Raising a lower bound with cutting planes, one fixed square at a time: one C–F σ bond and one lone pair of the cation O=[C+]F with its C–F bond stretched to 1.60 Å

The cation CFO⁺ (SMILES O=[C+]F), with its C–F bond stretched from 1.20 to 1.60 Å. We keep 4 electrons in 3 localized RHF/cc-pVDZ orbitals, and freeze the other 18. Filled in the mean field: 1 = σ(C–F), 2 = p(F). Empty: 3 = σ*(C–F).

Let a_p and b_p remove an up and a down electron from orbital p, and E_pq = a_p†a_q + b_p†b_q. Then H = Σ h_pq E_pq + ½ Σ (pq|rs) (E_pq E_rs − δ_qr E_ps) is defined by these rounded integrals, with h_pq = h_qp and (pq|rs) = (qp|rs) = (rs|pq). Any others are set to zero. That can drop small repulsion integrals, apart from their mean field, which we add to h. With that and the rounding, this H is only a model of the active space. Energies are in millihartree.
h11 = −3129, h22 = −3163, h33 = −2613, h13 = 474
(11|11) = 698, (11|22) = 611, (11|33) = 669, (22|22) = 916, (22|33) = 654, (33|33) = 685
(12|12) = 32, (13|13) = 219, (23|23) = 30
(11|13) = −42, (22|13) = −229, (33|13) = −84
(12|23) = −26

E₀ is the lowest energy of this finite-basis H for N↑ = 2 up and N↓ = 2 down electrons. Write u_p = a_p†a_p and d_p = b_p†b_p for the occupations. ⟨H⟩ is linear in the moments, the expectation values of normal-ordered products, which make up the reduced density matrices (RDMs). As H is real, we can take the state to be real, so that a product and its adjoint have the same moment. We also average every state over exchanging up and down, so that ⟨d1⟩ = ⟨u1⟩ and so on. Minimizing ⟨H⟩ over all values of the moments that meet a chosen set of necessary conditions is a semidefinite program, and gives a lower bound (the variational 2-RDM method, or bootstrap).

The N-representability conditions that we impose are:
- Sum rules: ⟨(N↑ − 2)X⟩ = ⟨(N↓ − 2)X⟩ = 0, where X is 1, a_p†a_q or b_p†b_q.
- Box bounds: a product of occupations has a moment between 0 and 1, and any other moment is within ±0.5.
- ⟨A†A⟩ ≥ 0 for each single operator A that is a product of one or two creators or annihilators.
- The square O†O has ⟨O†O⟩ ≥ 0 for every real combination O of the operators in a chosen basis, so that their moment matrix ⟨A†B⟩ is positive semidefinite. It has a block for each way of changing N↑ and N↓, up to exchanging them: a†a (with b†b and 1), a†b, aa, ba, a†a†, a†b†, a and a†. Complete blocks give the P (pair), Q (hole pair) and G (particle–hole) conditions. With only two holes, Q alone would already be exact.

This H is small enough to diagonalize, so we do that first. To make a trial state, we take the main kets of the exact lowest state, and optimize and round their amplitudes. This trial state, which we don't normalize, gives an upper bound. In its kets, pq creates the singlet pair a_p†b_q† + a_q†b_p†, and pp creates a_p†b_p†.
ψ = 200|11 22⟩ − 35|22 33⟩ − 6|11 33⟩ − 2|13 22⟩
Its energy is U ≈ −8629.707, and its correlation energy, counted from its first ket, is 40. The orbitals hold 1.94, 2.00 and 0.06 electrons. By the gap we mean U minus the lower bound, and by a gain or loss a rise or fall of the lower bound. We also solve with complete blocks beforehand, and use that bound and E₀ to judge our progress and decide when to stop.

We start with an empty basis. The bound is then −9733.

Instead of enlarging the basis, we now add cutting planes: single conditions ⟨O†O⟩ ≥ 0, in which O has up to 5 terms with fixed coefficients. The problem is then a linear program. The most violated cut on a few operators is the lowest eigenvector of their moment matrix at the minimizer. We also try 1 − θ times that matrix plus θ times the trial state's, which favours an O that nearly annihilates ψ. The eigenvectors are scaled and rounded to integers.

If the square averages to −v at the minimizer and to s in ψ, then moving the minimizer a fraction v/(v + s) of the way to ψ satisfies the cut. So its gain has the ceiling gap × v/(v + s). At each step we search all the operators, in the basis or not, for small sets that give a violated cut, and shortlist up to ten by cheap estimates that use ψ. We make their cuts for θ = 0, 0.5, 0.8 and 0.95, and discard any that the minimizer satisfies. We try the rest by solving again, and keep the best. Those that we show or work through are picked afterwards: the winner, and a random sample that favours cuts from the same set. Choices are made before rounding, and ties or very near ties are broken arbitrarily. Gains, losses and computed bounds follow from the rounded gaps, so a very small gain or loss shows as zero. Moments, matrix entries, weights and other diagnostics are each rounded from unrounded values, so they can disagree in the last digits, or show as zero when small. Numbers are computed in floating point unless they are called proved. Proved bounds are rounded outwards, and the windows between them come from the printed numbers, as do percentages. By the minimizer we mean the optimal moments, taken near their analytic centre if they aren't unique.

Steps 1 to 3, showing only what we keep:
step | gap | θ | O | ⟨O†O⟩ | in ψ | ceiling | gain
1 | 1103 | 0.95 | 4 a1†a3 + 4 b1†b3 + 2 u1 − 2 u2 + b3†b1 | −39 | 0.7 | 1084 | 569
2 | 534 | 0 | a1†b1 − a1†b3 − a2†b2 + a3†b3 | −5.1 | 0.03 | 531 | 175
3 | 359 | 0.8 | 4 a1†b3 − a3†b1 | −3.0 | 0.09 | 349 | 115

Step 4. The gap is 244.4. We try 10 cuts, and show 7.
The minimizer has ⟨d3a1†a3⟩ = −0.5 (0.00 in ψ; coefficient −336 in ⟨H⟩, counting every term with this moment). For A = a1†b3 and B = a3†b3,
⟨A†A⟩ = ⟨u3⟩ − ⟨u1d3⟩ = 0.20
⟨A†B⟩ = −⟨d3a1†a3⟩ = 0.5, ⟨B†B⟩ = ⟨u3⟩ − ⟨u3d3⟩ = 0
In ψ, these entries are 0.03; −0.0017, 0.00.
θ | O | ⟨O†O⟩ | in ψ | ceiling | gain
0 | A − B | −0.80 | 0.033 | 235 | 64.6
0.95 | 2B − A | −1.8 | 0.04 | 239 | 72.7
0.8 | a1†a3 + d3 | −0.60 | 0.064 | 221 | 48.5
0 | a1†b1 + a2†b2 + a3†b3 | −2.3 | 0 | 244 | 18.4
0.8 | b3a1 + b3a3 | −0.80 | 0.035 | 234 | 64.6
0.5 | b1a3 + b3a3 | −0.80 | 0.035 | 234 | 64.6
0 | 2 a1†b3† − 2 a2†b2† − a1†b1† | −6.0 | 0.06 | 242 | 72.1
We keep the square of 2 a3†b3 − a1†b3.

The dual solution is a certificate: it writes ⟨H⟩ as the bound plus nonnegative terms, such as weighted squares. A term's slack is its value in ψ, so the slacks add up to the gap and show where the bound, or ψ, falls short. In a tight certificate, an operator's square can therefore have a large weight only if the operator nearly annihilates ψ. A certificate's split into squares isn't unique, so squares that we quote in different places can come from different splits.

Step 5. The gap is 171.7. We try 14 cuts, and show 3.
The minimizer has ⟨a1†b3†b2a2⟩ = 0.5 (0.00 in ψ; coefficient −104 in ⟨H⟩). For A = a1†b3† and B = a2†b2†,
⟨A†A⟩ = 1 − ⟨u1⟩ − ⟨u3⟩ + ⟨u1d3⟩ = 0
⟨A†B⟩ = ⟨a1†b3†b2a2⟩ = 0.5, ⟨B†B⟩ = 1 − 2⟨u2⟩ + ⟨u2d2⟩ = 0
In ψ, these entries are 0.00; 0.00, 0.00.
θ | O | ⟨O†O⟩ | in ψ | ceiling | gain
0 | A − B | −1.0 | <0.01 | 172 | 52.0
0.5 | 3 b2†b1 + 2 a1†a2 − a3†a2 | −7.5 | 1.1 | 150 | 35.9
0.5 | 2 a1†b1† + 2 a2†b2† + a3†b3† | −6.4 | 0.34 | 163 | 51.2
We keep the square of a1†b3† − a2†b2†. Since a2†b2† puts an electron into the nearly full p(F), it nearly annihilates ψ, and its square averages to only 0.0009 there.

Step 6. The gap is 119.7. We try 19 cuts, and show 5.
Terms with most slack, taking at most one from each block: 64(0.5 + ⟨a1†b1†b2a2⟩) has 32; 60(0.5 + ⟨a2†b2†b3a3⟩) has 28; 29(0.5 − ⟨a2†b3†b2a3⟩) has 15.
The minimizer has ⟨a1†b1†b2a2⟩ = −0.5 (0.01 in ψ; coefficient 64 in ⟨H⟩). For A = a1†b1† and B = a2†b2†,
⟨A†A⟩ = 1 − 2⟨u1⟩ + ⟨u1d1⟩ = 0.20
⟨A†B⟩ = ⟨a1†b1†b2a2⟩ = −0.5, ⟨B†B⟩ = 1 − 2⟨u2⟩ + ⟨u2d2⟩ = 0
In ψ, these entries are 0.03; 0.005, 0.001.
θ | O | ⟨O†O⟩ | in ψ | ceiling | gain
0 | A + B | −0.80 | 0.041 | 114 | 25.6
0.95 | 2B + A | −1.8 | 0.05 | 116 | 28.8
0.95 | 2 b2†b1 + a1†a2 | −1.8 | 0.05 | 116 | 28.8
0.5 | a1†b2 − a2†b1 | −0.80 | 0.041 | 114 | 25.6
0 | 2 a1†b1† + 2 a2†b2† + a3†b3† | −6.4 | 0.34 | 114 | 51.2
We keep the square of 2 a1†b1† + 2 a2†b2† + a3†b3†.

Step 7. The gap is 68.5. We try 11 cuts, and show 4.
The minimizer has ⟨a1†b2†b3a2⟩ = 0.5 (0.00 in ψ; coefficient −104 in ⟨H⟩) and ⟨a1†b2†b1a2⟩ = 0.5 (0.00 in ψ; coefficient 64 in ⟨H⟩). For A = a2†a1, B = a2†a3, C = b2†b1 and D = b2†b3,
⟨A†A⟩ = ⟨u1⟩ − ⟨u1u2⟩ = 0
⟨A†B⟩ = ⟨a1†a3⟩ − ⟨u2a1†a3⟩ = 0, ⟨B†B⟩ = ⟨u3⟩ − ⟨u2u3⟩ = 0
⟨A†C⟩ = ⟨a1†b2†b1a2⟩ = 0.5, ⟨B†C⟩ = ⟨a1†b2†b3a2⟩ = 0.5, ⟨C†C⟩ = ⟨u1⟩ − ⟨u1u2⟩ = 0
⟨A†D⟩ = ⟨a1†b2†b3a2⟩ = 0.5, ⟨B†D⟩ = ⟨a2†b3†b2a3⟩ = 0.5, ⟨C†D⟩ = ⟨a1†a3⟩ − ⟨u2a1†a3⟩ = 0, ⟨D†D⟩ = ⟨u3⟩ − ⟨u2u3⟩ = 0
In ψ, these entries are 0.00; 0, 0.00; 0, 0, 0.00; 0, 0, 0, 0.00.
θ | O | ⟨O†O⟩ | in ψ | ceiling | gain
0 | A + B − C − D | −4.0 | <0.01 | 69 | 21.6
0.95 | a2†a3 − b2†b3 | −1.0 | <0.01 | 69 | 14.5
0 | a1†b1 + a2†b2 | −1.0 | <0.01 | 69 | 12.5
0.8 | a1†b1 + a2†b2 + a3†b3 | −2.5 | 0 | 69 | 20.4
We keep the square of a2†a1 + a2†a3 − b2†b1 − b2†b3. Since b2†b3 puts an electron into the nearly full p(F), it nearly annihilates ψ, and its square averages to only 0.0009 there.

Step 8. The gap is 46.9. We try 9 cuts, and show 4.
Terms with most slack: 28(0.5 + ⟨a2†b2†b3a3⟩) has 13; the square of a1†a3 + b1†b3 + 0.5 u1 − 0.5 u2 + … with weight 265 has 11; 15(0.5 − ⟨a1†b3†b1a3⟩) has 8.
The minimizer has ⟨d2a1†a3⟩ = 0.5 (−0.01 in ψ; coefficient −916 in ⟨H⟩). For A = a1†b2† and B = a3†b2†,
⟨A†A⟩ = 1 − ⟨u1⟩ − ⟨u2⟩ + ⟨u1d2⟩ = 0
⟨A†B⟩ = −⟨a1†a3⟩ + ⟨d2a1†a3⟩ = 0.52, ⟨B†B⟩ = 1 − ⟨u2⟩ − ⟨u3⟩ + ⟨u2d3⟩ = 0
In ψ, these entries are 0; 0, 0.
θ | O | ⟨O†O⟩ | in ψ | ceiling | gain
0 | A − B | −1.0 | 0 | 47 | 11.9
0.95 | 2 a1†b1 + 2 a3†b3 − a1†b3 | −5.9 | 0.03 | 47 | 11.3
0.5 | a1†b1 + a2†b2 + a3†b3 | −2.2 | 0 | 47 | 10.8
0.8 | a1†b2† + a2†b3† − a3†b2† | −2.7 | 0 | 47 | 10.9
We keep the square of a1†b2† − a3†b2†.

Step 9. The gap is 35.0. We try 19 cuts, and show 8.
Terms with most slack: 28(0.5 + ⟨a2†b2†b3a3⟩) has 13; the square of a1†a3 + b1†b3 + 0.5 u1 − 0.5 u2 + … with weight 257 has 11; the square of a1†b3 − 0.25 a3†b1 with weight 555 has 3.0.
The minimizer has ⟨a2†b2†b3a3⟩ = −0.5 (−0.03 in ψ; coefficient 60 in ⟨H⟩). For A = a2†a3 and B = b3†b2,
⟨A†A⟩ = ⟨u3⟩ − ⟨u2u3⟩ = 0
⟨A†B⟩ = ⟨a2†b2†b3a3⟩ = −0.5, ⟨B†B⟩ = ⟨u2⟩ − ⟨u2u3⟩ = 1
In ψ, these entries are 0.0009; −0.029, 0.97.
θ | O | ⟨O†O⟩ | in ψ | ceiling | gain
0 | 2A + B | −1.0 | 0.86 | 18.8 | 7.0
0.5 | 3A + B | −2.0 | 0.80 | 25.0 | 9.3
0.8 | 7A + B | −6.0 | 0.61 | 32 | 12.0
0.95 | 15A + B | −14 | 0.3 | 34 | 10.3
0.8 | 7 b2†b3 + a3†a2 | −6.0 | 0.61 | 32 | 12.0
0.95 | 15 a2†b3 − a3†b2 | −14 | 0.3 | 34 | 13.0
0.95 | a1†b2† + a2†b1† | −1.0 | 0 | 35 | 2.0
0.95 | 15 a2†b2† + a3†b3† | −14 | 0.3 | 34 | 13.0
We keep the square of 15 a2†b3 − a3†b2. To see why a2†b3 and a3†b2 go together, note that a2†b3|11 33⟩ = −a3†b2|11 22⟩. These kets have amplitudes −6 and 200 in ψ, so they cancel in a2†b3 − 0.03 a3†b2. Its square averages to 0.0000001 in ψ, against 0.00087 for a2†b3 alone.

Step 10. The gap is 21.98. We try 6 cuts, and show 4.
Terms with most slack: the square of a1†a3 + b1†b3 + 0.5 u1 − 0.5 u2 + … with weight 257 has 11; the square of a1†b3 − 0.25 a3†b1 with weight 555 has 3.0; the square of a1†b1† + a2†b2† + 0.5 a3†b3† with weight 32 has 2.7.
The minimizer has ⟨a1†b2†b1a2⟩ = −0.5 (0.00 in ψ; coefficient 64 in ⟨H⟩). For A = a2†a1 and B = b2†b1,
⟨A†A⟩ = ⟨u1⟩ − ⟨u1u2⟩ = 0
⟨A†B⟩ = ⟨a1†b2†b1a2⟩ = −0.5, ⟨B†B⟩ = ⟨u1⟩ − ⟨u1u2⟩ = 0
In ψ, these entries are 0.00; 0, 0.00.
θ | O | ⟨O†O⟩ | in ψ | ceiling | gain
0 | A + B | −1.0 | <0.01 | 22.0 | 2.00
0.8 | a1†b1 − a2†b2 − a3†b3 | −2.0 | <0.01 | 22.0 | 2.00
0.95 | a2†b2 + a3†b3 | −1.0 | <0.01 | 22.0 | 2.00
0.5 | a2†b3† − a3†b2† | −1.0 | 0 | 22.0 | 2.00
We keep the square of a2†a1 + b2†b1.

Step 11. The gap is 19.98. We try 11 cuts, and show 5.
The minimizer has ⟨a1†b1†b2a2⟩ = −0.05 (0.01 in ψ; coefficient 64 in ⟨H⟩) and ⟨u1⟩ = 1 (0.970 in ψ). For A = a1†b1†, B = a2†b2† and C = a3†b3†,
⟨A†A⟩ = 1 − 2⟨u1⟩ + ⟨u1d1⟩ = 0
⟨A†B⟩ = ⟨a1†b1†b2a2⟩ = −0.046, ⟨B†B⟩ = 1 − 2⟨u2⟩ + ⟨u2d2⟩ = 0
⟨A†C⟩ = ⟨a1†b1†b3a3⟩ = −0.125, ⟨B†C⟩ = ⟨a2†b2†b3a3⟩ = −0.03, ⟨C†C⟩ = 1 − 2⟨u3⟩ + ⟨u3d3⟩ = 1
In ψ, these entries are 0.0297; 0.005, 0.001; −0.1696, −0.029, 0.97.
θ | O | ⟨O†O⟩ | in ψ | ceiling | gain
0 | 5A + 4B + C | −2.3 | <0.01 | 20.0 | 0.89
0.95 | 6 b1†b3 + a3†a1 | −0.50 | 0.006 | 19.7 | 0.60
0.5 | 6 a1†b3 − a3†b1 | −0.50 | 0.002 | 19.9 | 0.60
0.8 | 3 a2†b2† + a1†b1† | −0.27 | 0.068 | 16.0 | 0.41
0.5 | 6 a1†b1† + a3†b3† | −0.50 | 0.002 | 19.9 | 0.60
We keep the square of 5 a1†b1† + 4 a2†b2† + a3†b3†. Note that a1†b1†|22 33⟩ = a3†b3†|11 22⟩. These kets have amplitudes −35 and 200 in ψ, so they cancel in a1†b1† + 0.17 a3†b3†. Its square averages to 0.00002 in ψ, against 0.030 for a1†b1† alone.

Step 12. The gap is 19.09. We try 9 cuts, and show 5.
The minimizer has ⟨a1†b2†b3a2⟩ = 0.022 (0.000 in ψ; coefficient −104 in ⟨H⟩) and ⟨u3⟩ = 0.041 (0.031 in ψ). For A = a2†b3† and B = a1†b2†,
⟨A†A⟩ = 1 − ⟨u2⟩ − ⟨u3⟩ + ⟨u2d3⟩ = 0
⟨A†B⟩ = ⟨a1†b2†b3a2⟩ = 0.0224, ⟨B†B⟩ = 1 − ⟨u1⟩ − ⟨u2⟩ + ⟨u1d2⟩ = 0.0205
In ψ, these entries are 0; 0, 0.
θ | O | ⟨O†O⟩ | in ψ | ceiling | gain
0 | 2A − B | −0.069 | 0 | 19.1 | 0.76
0.5 | a1†b1† − a2†b2† | −0.11 | 0.020 | 16.2 | 0.22
0.95 | 6 a1†b1† + a3†b3† | −1.0 | <0.01 | 19.1 | 0.24
0.95 | 2 a3†b2† − a1†b2† | −0.020 | 0 | 19.1 | 0.16
0 | 2 a2†b3† − a2†b1† | −0.020 | 0 | 19.1 | 0.16
We keep the square of 2 a2†b3† − a1†b2†.

Step 13. The gap is 18.33. We try 12 cuts, and show 4.
The minimizer has ⟨d2a1†a3⟩ = 0.009 (−0.008 in ψ; coefficient −916 in ⟨H⟩) and ⟨u1d2⟩ = 0.980 (0.969 in ψ). For A = a2†b1 and B = a2†b3,
⟨A†A⟩ = ⟨u1⟩ − ⟨u1d2⟩ = 0
⟨A†B⟩ = ⟨a1†a3⟩ − ⟨d2a1†a3⟩ = −0.0102, ⟨B†B⟩ = ⟨u3⟩ − ⟨u2d3⟩ = 0.0205
In ψ, these entries are 0.00087; 0, 0.0009.
θ | O | ⟨O†O⟩ | in ψ | ceiling | gain
0 | 2A + B | −0.020 | 0.0044 | 15.0 | 0.33
0.5 | 6 a1†b1† + a3†b3† | −1.0 | <0.01 | 18.3 | 0.78
0.5 | 2 a2†b3† − a2†b1† | −0.020 | 0 | 18.3 | 0.33
0.95 | 23 a2†b2† + a3†b3† | −7.6 | 0.09 | 18.1 | 1.69
We keep the square of 23 a2†b2† + a3†b3†. Note that a2†b2†|11 33⟩ = a3†b3†|11 22⟩. These kets have amplitudes −6 and 200 in ψ, so they cancel in a2†b2† + 0.03 a3†b3†. Its square averages to 0 in ψ, against 0.00087 for a2†b2† alone.

Step 14. The gap is 16.64. We try 11 cuts, and show 6.
The minimizer has ⟨a1†b3†b1a3⟩ = −0.07 (0.00 in ψ; coefficient 438 in ⟨H⟩) and ⟨a1†b1†b3a3⟩ = −0.29 (−0.17 in ψ; coefficient 438 in ⟨H⟩). For A = a1†a3, B = b1†b3 and C = b3†b1,
⟨A†A⟩ = ⟨u3⟩ − ⟨u1u3⟩ = 0.091
⟨A†B⟩ = ⟨a1†b3†b1a3⟩ = −0.071, ⟨B†B⟩ = ⟨u3⟩ − ⟨u1u3⟩ = 0.09
⟨A†C⟩ = ⟨a1†b1†b3a3⟩ = −0.295, ⟨B†C⟩ = 0, ⟨C†C⟩ = ⟨u1⟩ − ⟨u1u3⟩ = 0.91
In ψ, these entries are 0.030; 0.000, 0.03; −0.17, 0, 0.97.
θ | O | ⟨O†O⟩ | in ψ | ceiling | gain
0 | 3A + 2B + C | −0.53 | 0.34 | 10.1 | 0.66
0.5 | 4A + 2B + C | −0.77 | 0.21 | 13.1 | 0.97
0.8 | 5A + 2B + C | −0.83 | 0.14 | 14.2 | 4.02
0.5 | a1†b1 − a3†b3 | −0.14 | <0.001 | 16.6 | 0.97
0.8 | a1†b3† + a3†b1† | −0.14 | <0.001 | 16.6 | 0.97
0.95 | a2†b3† + a3†b2† | −0.23 | 0 | 16.6 | 0.97
We keep the square of 5 a1†a3 + 2 b1†b3 + b3†b1. Note that a1†a3|22 33⟩ = b3†b1|11 22⟩. These kets have amplitudes −35 and 200 in ψ, so they cancel in a1†a3 + 0.17 b3†b1. Its square averages to 0.00012 in ψ, against 0.030 for a1†a3 alone.

Steps 15 to 20, showing only what we keep:
step | gap | θ | O | ⟨O†O⟩ | in ψ | ceiling | gain
15 | 12.62 | 0 | a1†b1† + a1†b3† | −0.040 | 0.026 | 7.6 | 3.36
16 | 9.26 | 0.8 | 6 a1†b1† − 3 a2†b2† + a3†b3† | −0.75 | 0.002 | 9.2 | 0.78
17 | 8.48 | 0.95 | 5 a1†b3† + 5 a3†b1† + a1†b1† | −0.77 | 0.005 | 8.4 | 6.59
18 | 1.889 | 0 | a2†b3† + a3†b2† | −0.046 | 0 | 1.89 | 1.018
19 | 0.871 | 0.5 | 2 a2†a1 + 2 b2†b1 − a1†a2 − b1†b2 | −0.15 | 0.026 | 0.74 | 0.379
20 | 0.492 | 0.5 | 7 a1†a3 + 7 b1†b3 + a3†a1 + b3†b1 | −0.42 | 0.12 | 0.38 | 0.044

With 20 cuts, the bound is −8630.155 and the gap is 0.448. We stop here to keep the program small. These are the cuts' weights in the final certificate, and what each is now worth:
step | gain when added | weight now | loss if removed now
1 | 569 | 0 | 0.000
2 | 175 | 0 | 0.000
3 | 115 | 0.14 | 0.001
4 | 72.7 | 0 | 0.000
5 | 52.0 | 52 | 52.0
6 | 51.2 | 0 | 0.000
7 | 21.6 | 0 | 0.000
8 | 11.9 | 290 | 19.74
9 | 13.0 | 0 | 0.000
10 | 2.00 | 2.4 | 0.023
11 | 0.89 | 20 | 11.51
12 | 0.76 | 26 | 0.896
13 | 1.69 | 0.32 | 0.144
14 | 4.02 | 0 | 0.000
15 | 3.36 | 0 | 0.000
16 | 0.78 | 19 | 7.50
17 | 6.59 | 8.4 | 4.93
18 | 1.018 | 30 | 1.302
19 | 0.379 | 5.9 | 0.266
20 | 0.044 | 0.18 | 0.044
Putting the cuts' terms into the basis instead (27 more operators), so that the solver can choose the coefficients, leaves a gap of 0.014.

Completing every block, which gives all of P, Q and G, would leave a gap of 0.014. Adding the T1 and T2 conditions as well, ⟨O†O + OO†⟩ ≥ 0 for every cubic O, would leave 0.014.

For a proof in whole numbers, we take the conditions that we chose, and leave out operators or split blocks wherever that loses little. We then search for whole numbers near their sum-of-squares certificate for 100⟨H⟩, by lattice reduction and simulated annealing, having found nothing good enough for 10⟨H⟩, 20⟨H⟩ or 40⟨H⟩.

Single squares, with |O|² = O†O: 105|a2†a1 + b2†b1|² + 619|2 a2†a1 + 2 b2†b1 − a1†a2 − b1†b2|² + 18|7 a1†a3 + 7 b1†b3 + a3†a1 + b3†b1|² + 22|4 a1†b3 − a3†b1|² + 72714|a1†b3†|² + 120054|a1†b2†|² + 5200|a1†b3† − a2†b2†|² + 29000|a1†b2† − a3†b2†|² + 2010|5 a1†b1† + 4 a2†b2† + a3†b3†|² + 2600|2 a2†b3† − a1†b2†|² + 31|23 a2†b2† + a3†b3†|² + 3000|a2†b3† + a3†b2†|² + 1918|6 a1†b1† − 3 a2†b2† + a3†b3†|² + 840|5 a1†b3† + 5 a3†b1† + a1†b1†|²
Sum rules: (N↑ − 2)(−175313 + 44509 u1 − 81200 a1†a3 + 77691 u2 + 47109 u3 − 50323 d1 − 33600 b1†b3 + 20869 d2 + 64531 d3)
Subtract the averages of all these from 100⟨H⟩. For example, these coefficients of 100⟨H⟩ split as follows:
⟨a1†a3⟩: 189600 = 41200 (single squares) + 148400 (sum rules)
⟨d1a1†a3⟩: −16800 = 16800 (single squares) − 33600 (sum rules)
⟨u2a1†a3⟩: −81200 = −81200 (sum rules)
⟨d2a1†a3⟩: −91600 = −58000 (single squares) − 33600 (sum rules)
⟨a1†b1†b3a3⟩: 43800 = 43796 (single squares) + 4 (remainder)
⟨d3a1†a3⟩: −33600 = −33600 (sum rules)
⟨a2†b2†b3a3⟩: 6000 = 5998 (single squares) + 2 (remainder)
The remainder is −862712 + 182⟨u1u3⟩ − 15⟨u1d1⟩ + 52⟨u1d3⟩ − 290⟨u2d2⟩ + 10⟨u3d3⟩ + 4⟨a1†b1†b3a3⟩ + 2⟨a2†b2†b3a3⟩, which by the box bounds is at least −863020.
So E₀ ≥ −863020/100. The computed bound was −8630.155, so this shorter proof gives up 0.045.

With the trial state, we have proved −8630.200 ≤ E₀ ≤ −8629.707, a window of 0.493, or 1.2% of ψ's correlation energy. Our earlier diagonalization gave E₀ ≈ −8629.721, so the lower bound is off by 0.479 and the upper by 0.014.